Raising a lower bound a few operators at a time: 4 electrons in 4 orbitals of 1,2,4-triazole with its C3–H7 bond stretched to 1.65 Å

1,2,4-triazole (C₂H₃N₃, SMILES c1nc[nH]n1, with its heavy atoms numbered from the left), with its C3–H7 bond stretched from 1.07 to 1.65 Å. Bond lengths in Å: N2–C3 1.31; C3–N4 1.35. We keep 4 electrons in 4 localized RHF/6-31G orbitals, and freeze the other 32. Filled in the mean field: 1 = σ(C3–H7), 2 = π(N2–C3). Empty: 3 = σ*(C3–H7), 4 = π*(N2–C3–N4).

Let a_p and b_p remove an up and a down electron from orbital p, and E_pq = a_p†a_q + b_p†b_q. Then H = Σ h_pq E_pq + ½ Σ (pq|rs) (E_pq E_rs − δ_qr E_ps) is defined by these rounded integrals, with h_pq = h_qp and (pq|rs) = (qp|rs) = (rs|pq). Any others are set to zero. That can drop small repulsion integrals, apart from their mean field, which we add to h. With that and the rounding, this H is only a model of the active space. Energies are in millihartree.
h11 = −1701, h22 = −1551, h33 = −1290, h44 = −1209, h13 = −172, h24 = 68
(11|11) = 551, (11|22) = 292, (11|33) = 537, (11|44) = 360, (22|22) = 482, (22|33) = 289, (22|44) = 425, (33|33) = 569, (33|44) = 354, (44|44) = 470
(12|12) = 10, (13|13) = 165, (14|14) = 25, (23|23) = 7, (24|24) = 107, (34|34) = 19
(11|13) = 31, (11|24) = −73, (22|13) = 74, (22|24) = 63, (33|13) = −7, (33|24) = −68, (44|13) = 108, (44|24) = −18
(12|14) = −15, (12|23) = 8, (12|34) = −12, (13|24) = −34, (14|23) = −12, (14|34) = 21, (23|34) = −10

E₀ is the lowest energy of this finite-basis H for N↑ = 2 up and N↓ = 2 down electrons. Write u_p = a_p†a_p and d_p = b_p†b_p for the occupations. ⟨H⟩ is linear in the moments, the expectation values of normal-ordered products, which make up the reduced density matrices (RDMs). As H is real, we can take the state to be real, so that a product and its adjoint have the same moment. We also average every state over exchanging up and down, so that ⟨d1⟩ = ⟨u1⟩ and so on. Minimizing ⟨H⟩ over all values of the moments that meet a chosen set of necessary conditions is a semidefinite program, and gives a lower bound (the variational 2-RDM method, or bootstrap).

The N-representability conditions that we impose are:
- Sum rules: ⟨(N↑ − 2)X⟩ = ⟨(N↓ − 2)X⟩ = 0, where X is 1, a_p†a_q or b_p†b_q.
- Box bounds: a product of occupations has a moment between 0 and 1, and any other moment is within ±0.5.
- ⟨A†A⟩ ≥ 0 for each single operator A that is a product of one or two creators or annihilators.
- The square O†O has ⟨O†O⟩ ≥ 0 for every real combination O of the operators in a chosen basis, so that their moment matrix ⟨A†B⟩ is positive semidefinite. It has a block for each way of changing N↑ and N↓, up to exchanging them: a†a (with b†b and 1), a†b, aa, ba, a†a†, a†b†, a and a†. Complete blocks give the P (pair), Q (hole pair) and G (particle–hole) conditions.

This H is small enough to diagonalize, so we do that first. To make a trial state, we take the main kets of the exact lowest state, and optimize and round their amplitudes. This trial state, which we don't normalize, gives an upper bound. In its kets, pq creates the singlet pair a_p†b_q† + a_q†b_p†, and pp creates a_p†b_p†.
ψ = 100|11 22⟩ − 19|22 33⟩ − 12|11 44⟩ − 3|12 34⟩ − 2|11 24⟩ − 2|22 44⟩ + 2|33 44⟩ − |13 22⟩
Its energy is U ≈ −4370.088, and its correlation energy, counted from its first ket, is 47. The orbitals hold 1.93, 1.97, 0.07 and 0.03 electrons. By the gap we mean U minus the lower bound, and by a gain or loss a rise or fall of the lower bound. We also solve with complete blocks beforehand, and use that bound and E₀ to judge our progress and decide when to stop.

We start from 44 operators, and add 6 by a quick search that, after each solve, takes the candidate with the highest estimated gain per operator. That gives this basis:
Complete blocks: aa, ba, a†a†, a†b†
Block a†a: a1†a3, a2†a4, a4†a2, b2†b4, b3†b1, b4†b2
The bound is then −4379.39.

At each step we look for single operators or small groups that would rule out the current minimizer, and shortlist them, mainly by cheap estimates that use ψ. We try each candidate by solving again, and keep the one that raises the bound most per operator. Those that we show or work through are picked afterwards: the winner, and a sample that favours large gains and violations. Choices are made before rounding, and ties or very near ties are broken arbitrarily. Gains, losses and computed bounds follow from the rounded gaps, so a very small gain or loss shows as zero. Moments, matrix entries, weights and other diagnostics are each rounded from unrounded values, so they can disagree in the last digits, or show as zero when small. Numbers are computed in floating point unless they are called proved. Proved bounds are rounded outwards, and the windows between them come from the printed numbers, as do percentages. By the minimizer we mean the optimal moments, taken near their analytic centre if they aren't unique.

The dual solution is a certificate: it writes ⟨H⟩ as the bound plus nonnegative terms, such as weighted squares. A term's slack is its value in ψ, so the slacks add up to the gap and show where the bound, or ψ, falls short. In a tight certificate, an operator's square can therefore have a large weight only if the operator nearly annihilates ψ. A certificate's split into squares isn't unique, so squares that we quote in different places can come from different splits. In tables, O combines the new operators, and perhaps some already in the basis, so that its square has a negative average at the minimizer.

Step 1. The gap is 9.30. We try 22 candidates, and show 8.
Slack in each block or other part of the certificate, leaving out any that rounds to zero: box bounds 0.2, single operators 0.4, a†a 1.5, aa 0.6, ba 3.8, a†a† 0.5, a†b† 2.3.
Terms with most slack, taking at most one from each block: the square of b4a1 + b1a4 + 0.77 b4a3 + 0.77 b3a4 + … with weight 48 has 2.1; the square of a1†a3 − 0.27 a2†a4 + 0.21 b3†b1 − 0.2 b2†b4 + … with weight 438 has 1.3; the square of a1†b2† + a2†b1† + 0.6 a2†b3† + 0.6 a3†b2† + … with weight 26 has 1.1.
The off-diagonal moments that lower the minimizer's energy most, relative to ψ, are ⟨a2†b2†b4a4⟩ = −0.145 (−0.117 in ψ; coefficient 214 in ⟨H⟩, counting every term with this moment), ⟨a1†b2†b4a3⟩ = 0.061 (0.029 in ψ; coefficient −136 in ⟨H⟩), ⟨a1†b2†b3a4⟩ = 0.12 (0.03 in ψ; coefficient −48 in ⟨H⟩) and ⟨u4a1†a3⟩ = −0.012 (0.000 in ψ; coefficient 348 in ⟨H⟩).
add | O | ⟨O†O⟩ | in ψ | gain
u1 | a2†a4 + 0.3 a1†a3 + 0.13 b4†b2 + 0.06 u1 | −0.0029 | 0.0025 | 0.59
a3†a1 | a2†a4 + b2†b4 + 0.15 a4†a2 + 0.15 b4†b2 − 0.1 a3†a1 − 0.1 b3†b1 | −0.0051 | 0.013 | 0.26
u4 | a1†a3 + 0.4 u4 + 0.2 b3†b1 − 0.06 b4†b2 | −0.0054 | 0.0038 | 0.91
d4 | a1†a3 + 0.19 b3†b1 + 0.15 d4 − 0.05 b4†b2 − 0.03 a4†a2 | −0.00043 | 0.0021 | 0.16
a1†b1, a2†b2 | a1†b1 + a2†b2 | −0.023 | 0.0005 | 0.59
a1†b1, a2†b2, a3†b3 | a2†b2 + 0.9 a1†b1 − 0.5 a3†b3 | −0.029 | 0.0010 | 0.66
a1†b1, a3†b3, a4†b4 | a4†b4 + 0.9 a3†b3 − 0.5 a1†b1 | −0.028 | 0.0010 | 0.89
a3†b3, a4†b4 | a4†b4 + 0.9 a3†b3 | −0.021 | 0.0005 | 0.57
We keep u4, which counts the up electrons in π*(N2–C3–N4).

Step 2. The gap is 8.39. We try 23 candidates, and show 8.
(a) The minimizer has ⟨a1†b2†b1a2⟩ = 0.014 (0.002 in ψ; coefficient 20 in ⟨H⟩), ⟨u1⟩ = 0.961, ⟨u2⟩ = 0.977, ⟨u1d1⟩ = 0.959 and ⟨u2d2⟩ = 0.973. For O = a1†b1 + a2†b2,
⟨O†O⟩ = [⟨u1⟩ − ⟨u1d1⟩] + [⟨u2⟩ − ⟨u2d2⟩] − 2⟨a1†b2†b1a2⟩ = 0.002 + 0.004 − 0.028 = −0.022, against 0.0005 in ψ.
Adding a1†b1 and a2†b2 gains 0.65.
(b) The minimizer has ⟨a1†a4†a3a2⟩ = 0.020 (0.009 in ψ; coefficient 88 in ⟨H⟩) and ⟨a2†b2†b4a4⟩ = −0.138 (−0.117 in ψ; coefficient 214 in ⟨H⟩). For A = a2†a4, B = a1†a3, C = b4†b2 and D = d2,
⟨A†A⟩ = ⟨u4⟩ − ⟨u2u4⟩ = 0.0232
⟨A†B⟩ = −⟨a1†a4†a3a2⟩ = −0.0199, ⟨B†B⟩ = ⟨u3⟩ − ⟨u1u3⟩ = 0.039
⟨A†C⟩ = ⟨a2†b2†b4a4⟩ = −0.1381, ⟨B†C⟩ = ⟨a1†b2†b4a3⟩ = 0.062, ⟨C†C⟩ = ⟨u2⟩ − ⟨u2u4⟩ = 0.977
⟨A†D⟩ = ⟨d2a2†a4⟩ = −0.035, ⟨B†D⟩ = ⟨d2a1†a3⟩ = −0.010, ⟨C†D⟩ = 0, ⟨D†D⟩ = ⟨u2⟩ = 0.98
So O = A + 0.3B + 0.12C + 0.04D has ⟨O†O⟩ = −0.0013, against 0.0012 in ψ.
Adding d2 gains 0.29.
(c) The minimizer has ⟨a3†b4†b3a4⟩ = 0.014 (0.002 in ψ; coefficient 38 in ⟨H⟩), ⟨u4d4⟩ = 0.021 (0.014 in ψ), ⟨u3⟩ = 0.039, ⟨u4⟩ = 0.023 and ⟨u3d3⟩ = 0.034. For O = a4†b4 + 0.9 a3†b3,
⟨O†O⟩ = [⟨u4⟩ − ⟨u4d4⟩] + 0.81[⟨u3⟩ − ⟨u3d3⟩] − 1.8⟨a3†b4†b3a4⟩ = 0.002 + 0.004 − 0.025 = −0.019, against 0.0005 in ψ.
Adding a3†b3 and a4†b4 gains 0.61.
Gains from other candidates: the constant → 0.29; a3†a1 → 0.29; d1 → 0.26; b1†b3 → 0.20; a1†b3, a3†b1 and a4†b2 → 0.73.
We keep a1†b1 and a2†b2. The new certificate has a2†b2 in the square of a1†b1 + 0.91 a2†b2, with weight 50.

Step 3. The gap is 7.74. We try 23 candidates, and show 11.
(a) The minimizer has ⟨a2†b2†b4a4⟩ = −0.137 (−0.117 in ψ; coefficient 214 in ⟨H⟩) and ⟨a1†b2†b4a3⟩ = 0.061 (0.029 in ψ; coefficient −136 in ⟨H⟩). For A = a2†a4, B = b4†b2, C = b3†b1 and D = a3†a1,
⟨A†A⟩ = ⟨u4⟩ − ⟨u2u4⟩ = 0.02306
⟨A†B⟩ = ⟨a2†b2†b4a4⟩ = −0.1372, ⟨B†B⟩ = ⟨u2⟩ − ⟨u2u4⟩ = 0.977
⟨A†C⟩ = ⟨a1†b2†b4a3⟩ = 0.0612, ⟨B†C⟩ = −⟨a1†a4†a3a2⟩ = −0.020, ⟨C†C⟩ = ⟨u1⟩ − ⟨u1u3⟩ = 0.96
⟨A†D⟩ = ⟨a1†a2†a4a3⟩ = 0.033, ⟨B†D⟩ = ⟨a1†b4†b2a3⟩ = −0.010, ⟨C†D⟩ = ⟨a1†b3†b1a3⟩ = 0.00, ⟨D†D⟩ = ⟨u1⟩ − ⟨u1u3⟩ = 0.96
So O = A + 0.14B − 0.06C − 0.03D has ⟨O†O⟩ = −0.00079, against 0.0027 in ψ.
Adding a3†a1 gains 0.40.
(b) The minimizer has ⟨a1†b2†b3a4⟩ = 0.08 (0.03 in ψ; coefficient −48 in ⟨H⟩) and ⟨a2†b2†b4a4⟩ = −0.137 (−0.117 in ψ; coefficient 214 in ⟨H⟩). For A = a2†b4, B = a4†b2 and C = a3†b1,
⟨A†A⟩ = ⟨u4⟩ − ⟨u2d4⟩ = 0.0219
⟨A†B⟩ = −⟨a2†b2†b4a4⟩ = 0.137, ⟨B†B⟩ = ⟨u2⟩ − ⟨u2d4⟩ = 0.98
⟨A†C⟩ = −⟨a1†b2†b3a4⟩ = −0.078, ⟨B†C⟩ = −⟨a1†b4†b3a2⟩ = 0.00, ⟨C†C⟩ = ⟨u1⟩ − ⟨u1d3⟩ = 0.96
So O = A − 0.14B + 0.1C has ⟨O†O⟩ = −0.0033, against 0.0054 in ψ.
Adding a2†b4, a3†b1 and a4†b2 gains 0.57, and separately they gain 0.12, 0.02 and 0.02.
Gains from other candidates: u1, d2 and d3 → 0.92; d1 → 0.32; d1 and d3 → 0.48; b1†b3 → 0.30; d2 → 0.25; d3 → 0.18; d4 → 0.05; a2†b4 and a4†b2 → 0.36; a3†b3 and a4†b4 → 0.40.
We keep a3†a1, which moves an electron from σ(C3–H7) to σ*(C3–H7).

Step 4. The gap is 7.34. We try 23 candidates, and show 10.
(a) The minimizer has ⟨a2†b2†b4a4⟩ = −0.139 (−0.117 in ψ; coefficient 214 in ⟨H⟩) and ⟨a1†a4†a3a2⟩ = 0.017 (0.009 in ψ; coefficient 88 in ⟨H⟩). For A = a2†a4, B = a1†a3, C = b4†b2 and D = d2,
⟨A†A⟩ = ⟨u4⟩ − ⟨u2u4⟩ = 0.02359
⟨A†B⟩ = −⟨a1†a4†a3a2⟩ = −0.01737, ⟨B†B⟩ = ⟨u3⟩ − ⟨u1u3⟩ = 0.0379
⟨A†C⟩ = ⟨a2†b2†b4a4⟩ = −0.1392, ⟨B†C⟩ = ⟨a1†b2†b4a3⟩ = 0.0534, ⟨C†C⟩ = ⟨u2⟩ − ⟨u2u4⟩ = 0.976
⟨A†D⟩ = ⟨d2a2†a4⟩ = −0.0394, ⟨B†D⟩ = ⟨d2a1†a3⟩ = −0.009, ⟨C†D⟩ = 0, ⟨D†D⟩ = ⟨u2⟩ = 0.98
So O = A + 0.3B + 0.13C + 0.04D has ⟨O†O⟩ = −0.00075, against 0.0015 in ψ.
Adding d2 gains 0.58.
(b) The minimizer has ⟨a1†b2†b3a4⟩ = 0.09 (0.03 in ψ; coefficient −48 in ⟨H⟩) and ⟨a2†b2†b4a4⟩ = −0.139 (−0.117 in ψ; coefficient 214 in ⟨H⟩). For A = a2†b4, B = a4†b2 and C = a3†b1,
⟨A†A⟩ = ⟨u4⟩ − ⟨u2d4⟩ = 0.0220
⟨A†B⟩ = −⟨a2†b2†b4a4⟩ = 0.139, ⟨B†B⟩ = ⟨u2⟩ − ⟨u2d4⟩ = 0.97
⟨A†C⟩ = −⟨a1†b2†b3a4⟩ = −0.090, ⟨B†C⟩ = −⟨a1†b4†b3a2⟩ = 0.00, ⟨C†C⟩ = ⟨u1⟩ − ⟨u1d3⟩ = 0.96
So O = A − 0.14B + 0.1C has ⟨O†O⟩ = −0.0063, against 0.0054 in ψ.
Adding a2†b4, a3†b1 and a4†b2 gains 0.79, and separately they gain 0.09, 0.01 and 0.02.
Gains from other candidates: u1 → 0.51; u1 and d1 → 0.80; u1, d2 and d3 → 1.13; u3, d3 and d4 → 0.43; d1 → 0.49; a2†b4 → 0.09; a2†b4 and a4†b2 → 0.26; a3†b3 and a4†b4 → 0.25.
We keep d2, which counts the down electrons in π(N2–C3).

Step 5. The gap is 6.76. We try 22 candidates, and show 10.
(a) The minimizer has ⟨u1d2⟩ = 0.9606 (0.949 in ψ), ⟨u2⟩ = 0.9767 (0.984 in ψ), ⟨u1⟩ = 0.9626, ⟨u3⟩ = 0.037, ⟨u1d3⟩ = 0.0002 and ⟨u2u3⟩ = 0.0298. For O = u1 − d2 + 0.7 d3,
⟨O†O⟩ = ⟨u1⟩ + ⟨u2⟩ + 0.49⟨u3⟩ − 2⟨u1d2⟩ + 1.4⟨u1d3⟩ − 1.4⟨u2u3⟩ = 0.9626 + 0.9767 + 0.0181 − 1.9212 + 0.0003 − 0.0417 = −0.0052, against 0.019 in ψ.
Adding u1 and d3 gains 0.55, and separately they gain 0.04 and 0.15.
(b) The minimizer has ⟨a1†b2†b3a4⟩ = 0.10 (0.03 in ψ; coefficient −48 in ⟨H⟩). For A = a1†b3, B = a2†b4, C = a3†b1 and D = a4†b2,
⟨A†A⟩ = ⟨u3⟩ − ⟨u1d3⟩ = 0.037
⟨A†B⟩ = −⟨a1†b4†b3a2⟩ = 0.000, ⟨B†B⟩ = ⟨u4⟩ − ⟨u2d4⟩ = 0.022
⟨A†C⟩ = −⟨a1†b1†b3a3⟩ = 0.18, ⟨B†C⟩ = −⟨a1†b2†b3a4⟩ = −0.10, ⟨C†C⟩ = ⟨u1⟩ − ⟨u1d3⟩ = 0.96
⟨A†D⟩ = −⟨a1†b2†b3a4⟩ = −0.10, ⟨B†D⟩ = −⟨a2†b2†b4a4⟩ = 0.14, ⟨C†D⟩ = −⟨a1†b4†b3a2⟩ = 0.00, ⟨D†D⟩ = ⟨u2⟩ − ⟨u2d4⟩ = 0.98
So O = A − B − 0.3C + 0.2D has ⟨O†O⟩ = −0.079, against 0.010 in ψ.
Adding a1†b3, a2†b4, a3†b1 and a4†b2 gains 1.27.
Gains from other candidates: u1 → 0.04; u1, u2, d1 and d3 → 0.71; u3 → 0.01; d1 → 0.08; b1†b3 → 0.23; a1†b3, a2†b4 and a3†b1 → 0.38; a2†b4 → 0.06; a2†b4, a3†b1 and a4†b2 → 0.83.
We keep a1†b3, a2†b4, a3†b1 and a4†b2. To see why a2†b4 and a4†b2 go together, note that a2†b4|11 44⟩ = −a4†b2|11 22⟩. These kets have amplitudes −12 and 100 in ψ, so they cancel in a2†b4 − 0.12 a4†b2. Its square averages to 0.00087 in ψ, against 0.015 for a2†b4 alone. The new certificate has a4†b2 in the square of a1†b3 − 0.82 a1†b1 − 0.56 a2†b4 + 0.14 a4†b2 + …, with weight 39, and its cross terms with a4†b2 supply −11 of the coefficient −48 of ⟨a1†b2†b3a4⟩ in ⟨H⟩.

Step 6. The gap is 5.49. We try 16 candidates, and show 7.
Terms with most slack: the square of b4a1 + b1a4 + 0.72 b4a3 + 0.72 b3a4 + … with weight 34 has 1.0; the square of b2†b4 + 0.99 a2†a4 − 0.84 a1†a3 − 0.23 b3†b1 + … with weight 142 has 0.9; the square of a1†b2† + a2†b1† − 0.24 a1†b4† − 0.24 a4†b1† + … with weight 40 has 0.42.
Off the diagonal, the energy is lowered most by ⟨a1†b2†b4a3⟩ = 0.058 (0.029 in ψ; coefficient −136 in ⟨H⟩), ⟨a2†b2†b4a4⟩ = −0.127 (−0.117 in ψ; coefficient 214 in ⟨H⟩) and ⟨d2a2†a4⟩ = −0.025 (−0.019 in ψ; coefficient 252 in ⟨H⟩).
add | O | ⟨O†O⟩ | in ψ | gain
u1, d3 | u1 − u4 − d2 + d3 | −0.021 | 0.0025 | 0.25
u3, d3 | a2†a4 − u3 − b2†b4 + d3 − 0.1 a4†a2 + 0.1 b4†b2 | −0.0042 | 0.0051 | 0.07
a4†a3, b2†b1, b4†b3 | b2†b1 − 0.5 a4†a3 − 0.5 b4†b3 | −0.0022 | 0.017 | 0.00
d1 | a1†a3 + 0.19 b3†b1 + 0.1 u4 − 0.056 b4†b2 − 0.013 a4†a2 + 0.01 d1 | −0.000033 | 0.0013 | 0.02
b1†b3 | a1†a3 + b1†b3 + 0.2 a3†a1 + 0.2 b3†b1 − 0.07 a4†a2 − 0.07 b4†b2 | −0.0020 | 0.0044 | 0.21
d3 | a1†a3 + 0.19 b3†b1 + 0.16 u4 − 0.06 d3 − 0.056 b4†b2 − 0.01 a4†a2 | −0.000033 | 0.0016 | 0.03
a3†b3 | a3†b3 − 0.9 a2†b2 | −0.0038 | 0.0035 | 0.09
We keep b1†b3, which moves an electron from σ*(C3–H7) to σ(C3–H7). Note that b1†b3|22 33⟩ = a3†a1|11 22⟩. These kets have amplitudes −19 and 100 in ψ, so they cancel in b1†b3 + 0.19 a3†a1. Its square averages to 0.0010 in ψ, against 0.036 for b1†b3 alone. The new certificate has b1†b3 in the square of a1†a3 + 0.8 b1†b3 + 0.2 b3†b1 + 0.15 a3†a1 − 0.09 b4†b2 + …, with weight 206, and its cross terms with b1†b3 supply −28 of the coefficient −88 of ⟨a1†a2†a4a3⟩ in ⟨H⟩.

Step 7. The gap is 5.28. We try 18 candidates, and show 5.
Gains from some candidates: u1 → 0.11; u1 and d3 → 0.31; a1†a2, a3†a4 and b1†b2 → 0.00; d3 → 0.15; a3†b3 → 0.01.
A larger group can help where its members can't. So when progress is slow, we may also add many of a block's operators at once, and repeatedly drop those that the certificate needs least. Of the groups along the way that are small enough for one step (never over 14) and keep over 15% of the gain that the pruning starts with, we take the one that gains most per operator. Blocks that are hardly violated or lack fewer than four operators are left out. A dash means that the operators added gain too little to be worth pruning, or that pruning left no such group.
block | lowest eigenvalue if complete | missing operators | gain from all | group left by pruning | its gain | per operator
a†a | −0.019 | 23 | 2.67 | u1, u3 | 1.10 | 0.55
a†b | −0.0012 | 10 | 0.03 | – | – | –
We keep u1 and u3.

Step 8. The gap is 4.18. We try 13 candidates, and show 6.
Slack by part: box bounds 0.07, single operators 0.13, a†a 1.75, a†b 0.16, aa 0.07, ba 1.55, a†a† 0.07, a†b† 0.38.
Gains from some candidates: a1†a2, b1†b2 and b3†b4 → 0.04; a2†a1, a4†a3, b2†b1 and b4†b3 → 0.21; d1 → 0.05; d3 → 0.04; a3†b3 → 0.01; a4†b4 → 0.01.
We again try pruning whole blocks.
block | lowest eigenvalue if complete | missing operators | gain from all | group left by pruning | its gain | per operator
a†a | −0.026 | 21 | 1.57 | 1, a1†a2, a1†a4, a2†a1, a2†a3, a3†a4, a4†a3, b1†b2, b1†b4, b2†b1, b2†b3, d3, b3†b4, b4†b3 | 1.49 | 0.11
a†b | −0.00061 | 10 | 0.03 | – | – | –
We keep the constant, a1†a2, a1†a4, a2†a1, a2†a3, a3†a4, a4†a3, b1†b2, b1†b4, b2†b1, b2†b3, d3, b3†b4 and b4†b3.

With 26 operators added, the bound is −4372.781 and the gap is 2.693. We stop here, because little is left to gain in this way.

Gains from completing one block: a†a → 0.080; a†b → 0.296.
Completing every block, which gives all of P, Q and G, would leave a gap of 2.313. Adding the T1 and T2 conditions as well, ⟨O†O + OO†⟩ ≥ 0 for every cubic O, would leave 0.358.

The sum-of-squares certificate for the conditions that we chose, rounded to rational numbers and verified in exact arithmetic, proves E₀ ≥ −4372.782. These are some of its main squares:
weight | operator | slack
327 | u1 + 0.88 u3 − 0.62 a2†a4 − 0.56 + … | 0.80
244 | a2†b4 − 0.15 a1†b3 − 0.13 a4†b2 + 0.06 a3†b1 + … | 0.06
241 | a1†b1† + 0.19 a3†b3† − 0.16 a2†b4† − 0.16 a4†b2† + … | 0.07
203 | b1†b3 + 0.98 a1†a3 − 0.54 b2†b4 − 0.4 a2†a4 + … | 0.38
111 | b3a3 + 0.41 b4a4 + 0.21 b1a1 − 0.12 b2a4 + … | 0.08
84 | a2†a4 − 0.72 b2†b4 − 0.23 a1†a3 + 0.19 d2 + … | 0.04
Note that u1|11 22⟩ = |11 22⟩. So this ket of ψ is annihilated by u1 − 1. Its square averages to 0.037 in ψ, against 1.0 for u1 alone.
Since a2†b4 puts an electron into the nearly full π(N2–C3), it nearly annihilates ψ, and its square averages to only 0.015 there.
Note that a1†b1†|22 33⟩ = a3†b3†|11 22⟩. These kets have amplitudes −19 and 100 in ψ, so they cancel in a1†b1† + 0.19 a3†b3†. Its square averages to 0.00043 in ψ, against 0.035 for a1†b1† alone.

With the trial state, we have proved −4372.782 ≤ E₀ ≤ −4370.087, a window of 2.695, or 5.7% of ψ's correlation energy. Our earlier diagonalization gave E₀ ≈ −4370.433, so the lower bound is off by 2.349 and the upper by 0.346.